Partition function of an Ising antiferromagnet on a sawtooth ring of 6 triangles

Spins σ = ±1 on sites a to l have H = −ΣJσσ′ over 18 bonds.
J = −1: ab, bc, ce, de, ef, eg, gh, gi, hi, ij, ik, jk, kl
J = −2: ac, ak, al, cd, fg
Bound ln Z at kT = 2.

Bounds are rounded outwards (lower ones down, upper ones up), and the gaps between them come from the printed numbers.

As a trial state, keep only the tree ac, ak, al, bc, cd, ef, fg, gh, hi, ij, ik. Correlations multiply along it, with t₁ = tanh(1/2) = 0.4621 and t₂ = tanh(1) = 0.7616, so the other bonds' J⟨σσ⟩ are: ab via c, −t₁t₂; ce via akihgf, t₁⁴t₂³; de via cakihgf, −t₁⁴t₂⁴; eg via f, −t₁t₂; gi via h, −t₁²; jk via i, −t₁²; kl via a, −t₂². Gibbs–Bogoliubov adds (−2t₁² − 2t₁t₂ − t₂² + t₁⁴t₂³ − t₁⁴t₂⁴)/T to 12 ln 2 + 5 ln cosh(1) + 6 ln cosh(1/2), so ln Z ≥ 10.354. Retuning the tree's correlations gives 10.598, with bc moving most, to −0.13.

If a random tree contains each bond with probability ρ, then H is the mean of tree models with couplings J/ρ, and convexity bounds ln Z from above. With the two trees
ab, ac, ak, cd, de, eg, fg, hi, ik, jk, kl
ac, ak, al, bc, cd, ce, ef, fg, gh, gi, ij
equally likely, ln Z ≤ 12 ln 2 + (21/2) ln cosh(1) + (1/2) ln cosh(2) ≤ 13.535. Weighting all spanning trees by Π|J| makes ρ = |J| times the effective resistance: it runs from 191/397 on kl to 308/397 on cd. The unrounded values give 13.594.

Any n sites can hold Σρ ≤ n − 1, and within that limit the best ρ evens out |J|/ρ. Taking the densest part each time, and then contracting it, gives ak, al, kl, with Σ|J| = 5 for two tree bonds; then the rest, with Σ|J| = 18 for nine tree bonds. So ln Z ≤ 12 ln 2 + 2 ln cosh(5/4) + 9 ln cosh(1) ≤ 13.494, whatever the signs.

Splitting Z by the relative signs of some spins merges them into one, which feels the sum of their fields. Each line bounds one branch's ln Z with its own best ρ, after any constant ΣJσσ′/T among the merged spins.
k = l: field −4a − i − j; −1/2 + 11 ln 2 + ln cosh(2) + 9 ln cosh(1) ≤ 12.354
k = −l: field −i − j; 1/2 + 11 ln 2 + 6 ln cosh(1) + 4 ln cosh(3/4) ≤ 11.761
k = l = j: field −4a − 2i; −1 + 10 ln 2 + ln cosh(2) + 6 ln cosh(13/12) + 2 ln cosh(1) ≤ 11.1160
k = l = −j: field −4a; 10 ln 2 + ln cosh(2) + 6 ln cosh(1) + 2 ln cosh(3/4) ≤ 11.3757
k = −l = j: field −2i; 10 ln 2 + 7 ln cosh(1) + 2 ln cosh(3/4) ≤ 10.4845
k = −l = −j: field 0; 1 + 10 ln 2 + 6 ln cosh(1) + 2 ln cosh(3/4) ≤ 11.0507
k = l = j = a: field −b − 2c − 2i; −3 + 9 ln 2 + 6 ln cosh(13/12) + 2 ln cosh(1) ≤ 7.098
k = l = j = −a: field b + 2c − 2i; 1 + 9 ln 2 + 6 ln cosh(13/12) + 2 ln cosh(1) ≤ 11.098
k = l = −j = a: field −b − 2c; −2 + 9 ln 2 + 6 ln cosh(1) + 2 ln cosh(3/4) ≤ 7.358
k = l = −j = −a: field b + 2c; 2 + 9 ln 2 + 6 ln cosh(1) + 2 ln cosh(3/4) ≤ 11.358
k = −l = j = a: field −b − 2c − 2i; 9 ln 2 + 6 ln cosh(13/12) + 2 ln cosh(1) ≤ 10.098
k = −l = j = −a: field b + 2c − 2i; 9 ln 2 + 6 ln cosh(13/12) + 2 ln cosh(1) ≤ 10.098
k = −l = −j = a: field −b − 2c; 1 + 9 ln 2 + 6 ln cosh(1) + 2 ln cosh(3/4) ≤ 10.358
k = −l = −j = −a: field b + 2c; 1 + 9 ln 2 + 6 ln cosh(1) + 2 ln cosh(3/4) ≤ 10.358
The table sums Z over these branches and those of further splits, giving each its own retuned tree for the lower bound. The spins are picked greedily for the upper bound, in an untimed search. Gaps are relative to ln Z − 12 ln 2, which by enumeration is 2.678.
spins merged | ln Z ≥ | ln Z ≤ | gap | time
kl | 10.643 | 12.794 | 80% | 0.08 s
klj | 10.738 | 12.442 | 64% | 0.2 s
klja | 10.737 | 12.492 | 66% | 0.4 s
kljab | 10.792 | 12.103 | 49% | 0.6 s
kljabd | 10.817 | 12.109 | 48% | 1 s
kljabdc | 10.850 | 11.650 | 30% | 1 s
kljabdcg | 10.876 | 11.654 | 29% | 3 s

Of six rings of 3 bonds, all are frustrated. Enumeration gives the levels −11 (×72), −9 (×252), −7 (×320), −5 (×392), … and ln Z = 10.996. Bethe's choice ρ = 1 gives 12.048, which the bounds already show to be too high. At other temperatures, without branching, ln Z is bounded as follows.
T | tree ≥ | exact | reweighted ≤
8 | 8.50 | 8.55 | 8.70
4 | 8.99 | 9.15 | 9.77
1 | 15.09 | 15.73 | 23.87
1/2 | 25.54 | 26.34 | 46.70